A particle in a polyiamond of 30 triangles

·· ·· ▲A ·· ▲B ▼C ▲D ▼E ··
▼F ▲G ▼H ▲I ▼J ▲K ▼L ▲M ▼N
▲O ▼P ▲Q ▼R ▲S ▼T ▲U ▼V ··
▼W ▲X ▼Y ▲Z ▼a ▲b ▼c ·· ··
·· ·· ·· ·· ·· ▼d ·· ·· ··

These equilateral triangles of side 1 are joined along their common edges. Bound the lowest eigenvalue λ₁ of the continuum −∇² with hard walls. Then enclose the next levels.

Bounds are rounded outwards (lower ones down, upper ones up), and the tabulated levels μ are rounded down. Gaps and ratios come from the printed bounds.

The area is 15√3/2, so Faber–Krahn gives λ₁ ≥ 1.398. Along the three lattice directions, chord lengths ℓ are at most (5, 4, 4) in I; (4, 4, 4) in R, S, a and b; (5, 4, 3) in H, J, K, L and M. Each chord costs at least π²/ℓ², |∇ψ|² is 2/3 of the three squared derivatives' sum, and no triangle, listed or not, has a smaller Σ1/ℓ² than the first, so λ₁ ≥ (2π²/3)(1/25 + 1/16 + 1/16) ≥ 1.085.

Crouzeix–Raviart functions are linear on each triangle and match only at edge midpoints. Their lowest level μ obeys μu = 16u − 4s, where s sums u over the other edges of an edge's two triangles. By Collatz–Wielandt, the largest s/u for any positive u on the 36 inner edges bounds μ from below:

edge | u | s | s/u ≤
AH | 33 | 49 + 70 = 119 | 3.607
BC | 20 | 49 + 23 = 72 | 3.600
BJ | 49 | 20 + 79 + 77 = 176 | 3.592
CD | 23 | 20 + 19 + 43 = 82 | 3.566
DE | 19 | 23 + 43 = 66 | 3.474
DL | 43 | 23 + 19 + 68 + 44 = 154 | 3.582
FG | 27 | 49 + 48 = 97 | 3.593
GH | 49 | 33 + 27 + 48 + 70 = 178 | 3.633
GP | 48 | 27 + 49 + 34 + 62 = 172 | 3.584
HI | 70 | 33 + 49 + 79 + 90 = 251 | 3.586
IJ | 79 | 49 + 70 + 90 + 77 = 286 | 3.621
IR | 90 | 70 + 79 + 84 + 93 = 326 | 3.623
JK | 77 | 49 + 79 + 68 + 83 = 279 | 3.624
KL | 68 | 43 + 77 + 83 + 44 = 247 | 3.633
KT | 83 | 77 + 68 + 88 + 68 = 301 | 3.627
LM | 44 | 43 + 68 + 20 + 28 = 159 | 3.614
MN | 20 | 44 + 28 = 72 | 3.600
MV | 28 | 44 + 20 + 37 = 101 | 3.608
OP | 34 | 48 + 13 + 62 = 123 | 3.618
OW | 13 | 34 + 12 = 46 | 3.539
PQ | 62 | 48 + 34 + 84 + 59 = 225 | 3.630
QR | 84 | 90 + 62 + 59 + 93 = 304 | 3.620
QY | 59 | 62 + 84 + 30 + 37 = 213 | 3.611
RS | 93 | 90 + 84 + 88 + 75 = 337 | 3.624
ST | 88 | 83 + 93 + 75 + 68 = 319 | 3.625
Sa | 75 | 93 + 88 + 44 + 47 = 272 | 3.627
TU | 68 | 83 + 88 + 37 + 37 = 245 | 3.603
UV | 37 | 28 + 68 + 37 = 133 | 3.595
Uc | 37 | 68 + 37 + 29 = 134 | 3.622
WX | 12 | 13 + 30 = 43 | 3.584
XY | 30 | 59 + 12 + 37 = 108 | 3.600
YZ | 37 | 59 + 30 + 44 = 133 | 3.595
Za | 44 | 75 + 37 + 47 = 159 | 3.614
ab | 47 | 75 + 44 + 29 + 21 = 169 | 3.596
bc | 29 | 37 + 47 + 21 = 105 | 3.621
bd | 21 | 47 + 29 = 76 | 3.620

So μ ≥ 16 − 4×178/49 = 72/49, from GH. Liu's bound 1/λ₁ ≤ 1/μ + (0.1893h)² allows for what such functions miss on triangles of side h. With h = 1 it gives λ₁ ≥ 1.395. From above, take a continuous piecewise linear ψ with these values on the lattice with h = 1/2, where dots lie on the wall:

             ·       ·   ·   ·   ·   ·
           ·   ·   ·   4   4   2   ·
 ·   ·   ·   3   ·   8  10   7   ·   ·   ·
   ·   3   7  10  13  15  13   8   3   ·
     ·   8  14  18  19  18  13   6   ·
   ·   6  12  17  20  19  15   8   ·
 ·   3   8  13  16  17  14   8   ·
   ·   3   6   8   9   9   6   ·
     ·   ·   ·   ·   ·   3   ·
                       ·   ·
                         ·

With Σψ² = 5408 and Σψψ′ = 14382 over neighbouring pairs, λ₁ ≤ 32(16224 − 14382)/(16224 + 14382) ≤ 1.926. On finer meshes, the same two methods give:

h | edges | μ | lower | upper | gap/upper | time
1/2 | 162 | 1.690 | 1.664 | 1.918 | 13% | 20 ms
1/4 | 684 | 1.747 | 1.740 | 1.830 | 4.9% | 30 ms
1/8 | 2808 | 1.769 | 1.767 | 1.801 | 1.9% | 70 ms
1/16 | 11376 | 1.7779 | 1.777 | 1.791 | 0.78% | 1.4 s (also bounding λ₂ to λ₉)

The finest mesh also proves λ₂ ≥ ρ = 3.56. For a normalized trial state u of energy Λ < ρ and a field σ with div σ = −Λu, let η² = ∫|σ − ∇u|². Lehmann–Goerisch gives 1/λ₁ ≤ 1/Λ + ρη²/(Λ²(ρ − Λ)).

degree | triangles | η² | lower | upper Λ | gap/upper | time
2 | 120 | 0.0234 | 1.754 | 1.801 | 2.6% | 20 ms
4 | 120 | 0.0059 | 1.775 | 1.7877 | 0.71% | 20 ms
2 | 220, graded | 0.0033 | 1.7802 | 1.7869 | 0.37% | 10 ms
4 | 320, graded | 2.8×10⁻⁵ | 1.783894 | 1.783951 | 0.0032% | 40 ms

With λ₆ ≥ 9.04 and five trial states of degree 4, the matrix form of the same bound gives:

level | Liu, h = 1/16 | lower | upper | upper over λ₁'s
2 | 3.565 | 3.57519 | 3.57530 | 2.00
3 | 4.996 | 5.01564 | 5.01594 | 2.81
4 | 6.448 | 6.47579 | 6.47650 | 3.63
5 | 7.513 | 7.53098 | 7.53118 | 4.22